Spin conditions in density-matrix bounds: ZrH, (5e, 7o)

The bond length is set to 1.86 Å. H is the Coulomb Hamiltonian of 5 electrons in the 7 natural orbitals of a CASSCF/def2-SVP (core potential on Zr) solution, averaged equally over ⁴B₁ and ²B₂, with 4 inner orbitals (2 a₁, 1 b₁, 1 b₂) kept full. This finite model is defined by its integrals in double precision, and its lower bounds say nothing about the continuum.

Orbitals (C2v labels; main atomic weights; outer means beyond the valence shells):
1 (a₁): σ; H 1s 69%, Zr 4d 18%
2 (a₁): σ on Zr; Zr 5s 71%, Zr 4d 24%
3 (b₂): Zr 4dπ
4 (a₂): Zr 4dδ
5 (a₁): on Zr; Zr 4d 73%, H 1s 10%
6 (b₁): outer Zr pπ
7 (a₁): partly outer

The determinant Φ with occupations |2111000⟩ and unpaired spins up lies at −46.9938 hartree. E is H's lowest quartet eigenvalue, in millihartree (mEh) from there, and −E will be called the correlation energy. How much does each way of imposing the spin tighten the lower bound, and can the bounds order the quartet and the doublet of this H?

Energy bounds are rounded outwards (lower ones down, upper ones up). The gaps and percentages that follow come from the printed numbers, and are rounded up where marked ≤.

⟨H⟩ is linear in the one- and two-electron density matrices (the moments), so its minimum under conditions that every state obeys is a lower bound, here certified in interval arithmetic. The minimizing moments are called the optimum. With annihilators a, occupations n = a†a and their total N, ⟨B†B⟩ ≥ 0 for any linear combination B of monomials aa (D), a†a† (Q) or a†a (G). For aaa (T1) or a†aa (T2), the three-electron terms cancel in ⟨B†B + BB†⟩ ≥ 0. T2′ is ⟨B†B + CC†⟩ ≥ 0, where C is of type a†aa and B adds single annihilators to it.

Full CI (60 ⁴B₁ functions) gives a state Ψ with the leading weights |2111000⟩ 0.956, |2011100⟩ 0.020, |0111002⟩ 0.0076, |2100110⟩ 0.0052, |0111101⟩ 0.0034, |1111100⟩ 0.0034 and occupations 1.968, 0.979, 0.995, 0.995, 0.035, 0.007, 0.022. Ψ proves E ≤ −19.880 and is numerically exact, so a lower bound's gap to that is its own slack. The lowest doublet (²B₂, led by |2210000⟩ 0.832, |2010200⟩ 0.051) is at most −15.569 and the lowest sextet (⁶B₁, led by |1111100⟩ 0.942, |0111101⟩ 0.046) is at most 141.7.

With only ⟨X(N − 5)⟩ = 0, for X = 1 or a†a, every spin is admitted. ⟨X(S_z − 3/2)⟩ = 0 admits every S ≥ 3/2. ⟨S²⟩ = 15/4 on spin-averaged moments admits mixtures, such as 5/8 doublet and 3/8 sextet (5/8×3/4 + 3/8×35/4 = 15/4). Those trial states give 5/8×(−15.569) + 3/8×141.7 ≈ 43.4, which is above E, so this mixture does no harm. One can also fix ⟨S²⟩ together with any S_z of the quartet. In the top component, S_z = 3/2, which is Ψ's and has 4 ↑ and 1 ↓ electrons, ⟨S₋S₊⟩ = 15/4 − 3/2×5/2 = 0, so ⟨XS₊⟩ = 0 as well.

Lower bounds on E, with gaps over the correlation energy (– was not run):
imposed | moments | DQG | DQG+T1 | DQG+T1+T2′ | seconds | ⟨S²⟩ at DQG
no spin | 215 | −26.90 (35%) | −24.63 (24%) | −20.057 (0.89%) | 0.2/0.4/1.6 | 2.04
S², averaged | 215 | −22.91 (15%) | −21.135 (6.3%) | −19.940 (0.30%) | 0.2/0.4/1.6 | 3.75
S_z = 3/2 alone | 513 | −19.975 (0.48%) | −19.886 (0.030%) | – | 0.7/1.2 | 3.75
S², S_z = 1/2 | 513 | −22.55 (13%) | −20.929 (5.3%) | – | 0.7/1.2 | 3.75
S², S_z = 3/2, S₊ | 513 | −19.974 (0.47%) | −19.886 (0.030%) | −19.881 (≤ 0.0051%) | 0.7/1.2/7.8 | 3.75

The top component closes 97% of the averaged DQG gap.

Even in the top component, the DQG optimum violates T1, for example on orbitals 4 [Zr 4dδ], 5 [on Zr] and 7 [partly outer]. For B = a₇↑a₅↑a₄↑ (braces are anticommutators), {B†, B} = n₄↑n₅↑n₇↑ + (1−n₄↑)(1−n₅↑)(1−n₇↑) = 1 − n₄↑ − n₅↑ − n₇↑ + n₄↑n₅↑ + n₄↑n₇↑ + n₅↑n₇↑ has the mean 0.0003 in Ψ, but −0.0010 in that optimum. Alone, this inequality gives E ≥ −19.972, closing 2.1% of the gap.

There too, the DQG optimum violates T2, for example on orbitals 5 [on Zr], 6 [outer Zr pπ] and 7 [partly outer]. For B = a†₆↑a₇↑a₅↑, {B†, B} = n₅↑(1−n₆↑)n₇↑ + (1−n₅↑)n₆↑(1−n₇↑) = n₆↑ − n₅↑n₆↑ + n₅↑n₇↑ − n₆↑n₇↑ has the mean 0.0010 in Ψ, but −0.0007 in that optimum. Alone, this inequality gives E ≥ −19.972, closing 2.1% of the gap.

With averaged moments, the DQG optimum violates T1, for example on orbitals 1 [σ], 3 [Zr 4dπ] and 7 [partly outer]. Take B₁ = a₇↓a₃↑a₁↑ and B₂ = a₇↑a₃↓a₁↑.
rounded mean of | averaged Ψ | DQG
{B₁†, B₁} = n₁↑n₃↑n₇↓ + (1−n₁↑)(1−n₃↑)(1−n₇↓) = 1 − n₁↑ − n₃↑ − n₇↓ + n₁↑n₃↑ + n₁↑n₇↓ + n₃↑n₇↓ | 0.0032 | 0.0023
{B₂†, B₂} = n₁↑n₃↓n₇↑ + (1−n₁↑)(1−n₃↓)(1−n₇↑) | 0.0032 | 0.0005
{B₁†, B₂} = [n₁↑ + (1−n₁↑)]a†₃↑a†₇↓a₇↑a₃↓ = a†₃↑a†₇↓a₇↑a₃↓ | −0.0002 | 0.0034
In the last column the cross term's size exceeds the Cauchy–Schwarz limit √(0.0023×0.0005) = 0.0011. For B = B₁ − B₂, ⟨B†B + BB†⟩ = 0.0023 + 0.0005 − 2×0.0034 = −0.0040, against 0.0068 in the averaged Ψ.

The doublet is bounded with averaged moments and ⟨S²⟩ = 3/4. With the top component's bounds and the two trial energies, that encloses its height above the quartet.
conditions | doublet ≥ | at least | at most
DQG | −23.83 | −23.83 − (−19.880) = −3.950 | −15.569 − (−19.974) = 4.405
DQG+T1 | −21.59 | −21.59 − (−19.880) = −1.710 | −15.569 − (−19.886) = 4.317
DQG+T1+T2′ | −16.010 | −16.010 − (−19.880) = 3.870 | −15.569 − (−19.881) = 4.312
DQG+T1+T2′ proves that the quartet is the lower of the two in these orbitals, and the last rung pins the splitting to a width of 0.442, or 10% of the trial energies' difference.